19 strictly correlated electrons in a harmonic dot

In the continuous plane, 19 electrons have the angle-averaged density ρ of oscillator orbitals of unit length. By radial nodes and angular momentum, the occupations are 1 in (0, 0), 2 in (0, 1), 2 in (0, 2), 1 in (1, 0), 2 in (0, 3), 2 in (1, 1), 2 in (0, 4), 2 in (1, 2), 1 in (2, 0), 2 in (0, 5) and 2 in (1, 3). Pairs at distance d repel with w = exp(−d/5)/d. V is the least mean repulsion of any plan, a joint distribution of the 19 positions with density ρ.

Bounds on V are rounded outwards (lower ones down, upper ones up), and percentages come from the printed numbers unless stated otherwise.

A first bound uses only ∫r²ρ = 1·1 + 2·2 + 2·3 + 1·3 + 2·4 + 2·4 + 2·5 + 2·5 + 1·5 + 2·6 + 2·6 = 79. As Σ_{i<j} d² = 19Σ|r_i|² − |Σr_i|², the mean d² of the 171 pairs is at most (1/9)·79 ≈ 8.78, and since w is falling and convex in d², V is at least 171 times w at that d²: V ≥ 31.9.

Upper bounds. The mean number N(r) within r is 1, 2, … at r = 0.608, 0.863, 1.05, 1.20, 1.34, 1.48, 1.61, 1.74, 1.86, 1.98, 2.10, 2.21, 2.32, 2.44, 2.56, 2.69, 2.85, 3.08. Cut ρ into 1900 thin annuli of equal weight, deal them into 100 equally likely configurations, optimize each one's angles and rotate it at random. Placing electrons at N(r) = t, 1 + t, 2 + t, … for 0 < t < 1 gives V ≤ 50.554, the zigzag t, 2 − t, 2 + t, 4 − t, 4 + t, … gives 50.458, and annealing the deal gives 50.398 (24 s).

Lower bounds. Suppose w ≥ g = u(r) + u(r′) + Σ_{l≤L} K_l(r, r′) cos lθ at all radii and mutual angles θ, where each kernel K_l is positive semidefinite. Summed over all pairs and self-pairs, its term is a sum of squared multipole moments, which average at least those of ρ (zero for l > 0). So V ≥ 18∫ρu + ½∬ρρK₀ − ½Σ∫ρK_l(r, r). A semidefinite program finds g in 20 radial splines, and interval arithmetic checks it everywhere, lowering it slightly where needed. Gaps to the best plan are relative to its repulsion:
L | unknowns | V ≥ | gap | time | g at r = r′ = 1.9
0 | 210 | 25.794 | 49% | 3 s | 0.123
1 | 420 | 38.890 | 23% | 5 s | 0.217 + 0.145 cos θ
2 | 630 | 44.824 | 11% | 8 s | 0.278 + 0.240 cos θ + 0.084 cos 2θ
3 | 840 | 47.695 | 5.4% | 10 s | 0.322 + 0.309 cos θ + 0.141 cos 2θ + 0.053 cos 3θ
4 | 1050 | 49.123 | 2.5% | 8 s | 0.354 + 0.358 cos θ + 0.182 cos 2θ + 0.087 cos 3θ + 0.032 cos 4θ
6 | 1470 | 50.149 | 0.49% | 14 s | 0.393 + 0.422 cos θ + 0.235 cos 2θ + 0.130 cos 3θ + 0.068 cos 4θ + 0.032 cos 5θ + 0.011 cos 6θ
8 | 1890 | 50.327 | 0.14% | 20 s | 0.409 + 0.449 cos θ + 0.258 cos 2θ + 0.151 cos 3θ + 0.085 cos 4θ + 0.045 cos 5θ + 0.022 cos 6θ + 0.009 cos 7θ + 0.002 cos 8θ
12 | 2730 | 50.337 | 0.12% | 44 s | 0.411 + 0.453 cos θ + 0.262 cos 2θ + 0.153 cos 3θ + 0.088 cos 4θ + 0.047 cos 5θ + 0.024 cos 6θ + 0.010 cos 7θ + 0.004 cos 8θ + 0.001 cos 9θ
Terms of g under 0.0005 in size are left out.

So 50.337 ≤ V ≤ 50.398. What follows is uncertified. In the best plan, multipole fluctuations account for 2% of the unrounded gap (l = 0), 6% (l = 1), 3% (l = 2), 6% (l = 3), 2% (l = 4), 3% (l = 5), 3% (l = 6) and 3% (l = 7). The rest is any other l, w − g on the plan's pairs, and discretization.

The bound's derivative approximates the Kantorovich potential v = δV/δρ; a trap −v would balance the repulsion. The last three columns are averages over the best plan, for an electron at r and for the count within r:
r | N(r) | ρ | v − v(3.5) | outward force | distance to nearest neighbour | count's variance
0.26 | 0.20 | 0.90 | 5.30 | 0.18 | 1.1 | 0.2
0.47 | 0.61 | 0.84 | 5.23 | 0.46 | 1.1 | 0.2
0.98 | 2.60 | 0.91 | 4.82 | 1.1 | 1.1 | 0.5
1.3 | 4.69 | 0.89 | 4.39 | 1.5 | 1.1 | 0.7
1.5 | 6.18 | 0.80 | 4.05 | 1.8 | 1.1 | 0.6
1.8 | 8.49 | 0.70 | 3.47 | 2.1 | 1.1 | 0.6
2 | 10.13 | 0.68 | 3.02 | 2.3 | 1.1 | 0.6
2.3 | 12.79 | 0.62 | 2.31 | 2.4 | 1.2 | 0.8
2.5 | 14.54 | 0.53 | 1.84 | 2.3 | 1.2 | 0.5
2.8 | 16.71 | 0.34 | 1.19 | 2.0 | 1.3 | 0.4
3.2 | 18.34 | 0.12 | 0.454 | 1.7 | 1.5 | 0.5
3.5 | 18.80 | 0.040 | 0 | 1.4 | 1.7 | 0.2

How closely the rounded series for g follow w at r = r′ = 1.9 (rounded and not yet lowered, they can slightly exceed it):
θ | w | L = 1 | L = 2 | L = 4 | L = 12
15° | 1.826 | 0.357 | 0.583 | 0.935 | 1.235
30° | 0.835 | 0.343 | 0.528 | 0.739 | 0.815
45° | 0.514 | 0.320 | 0.448 | 0.514 | 0.514
60° | 0.360 | 0.290 | 0.356 | 0.339 | 0.359
75° | 0.272 | 0.255 | 0.267 | 0.244 | 0.272
90° | 0.217 | 0.217 | 0.194 | 0.204 | 0.217
105° | 0.182 | 0.179 | 0.143 | 0.181 | 0.181
120° | 0.157 | 0.145 | 0.116 | 0.155 | 0.157
150° | 0.131 | 0.091 | 0.112 | 0.119 | 0.129
180° | 0.123 | 0.072 | 0.122 | 0.123 | 0.125

Each program's dual is a relaxed pair distribution. In any plan 19 + 2⟨Σ_{i<j} cos lθ⟩ is a mean square, but these distributions need to keep it nonnegative only for l ≤ L:
l | L = 1 | L = 2 | L = 4 | L = 12 | plan
1 | 0.2 | 0.2 | 0.2 | 0.1 | 0.05
2 | −315 | 0.8 | 1.0 | 1.0 | 0.9
3 | 71 | −304 | 0.5 | 2.7 | 2.9
4 | 339 | 86 | 5 | 1.2 | 1.1
5 | −65 | 50 | −258 | 1.1 | 2.1
6 | −276 | 304 | 105 | 21 | 21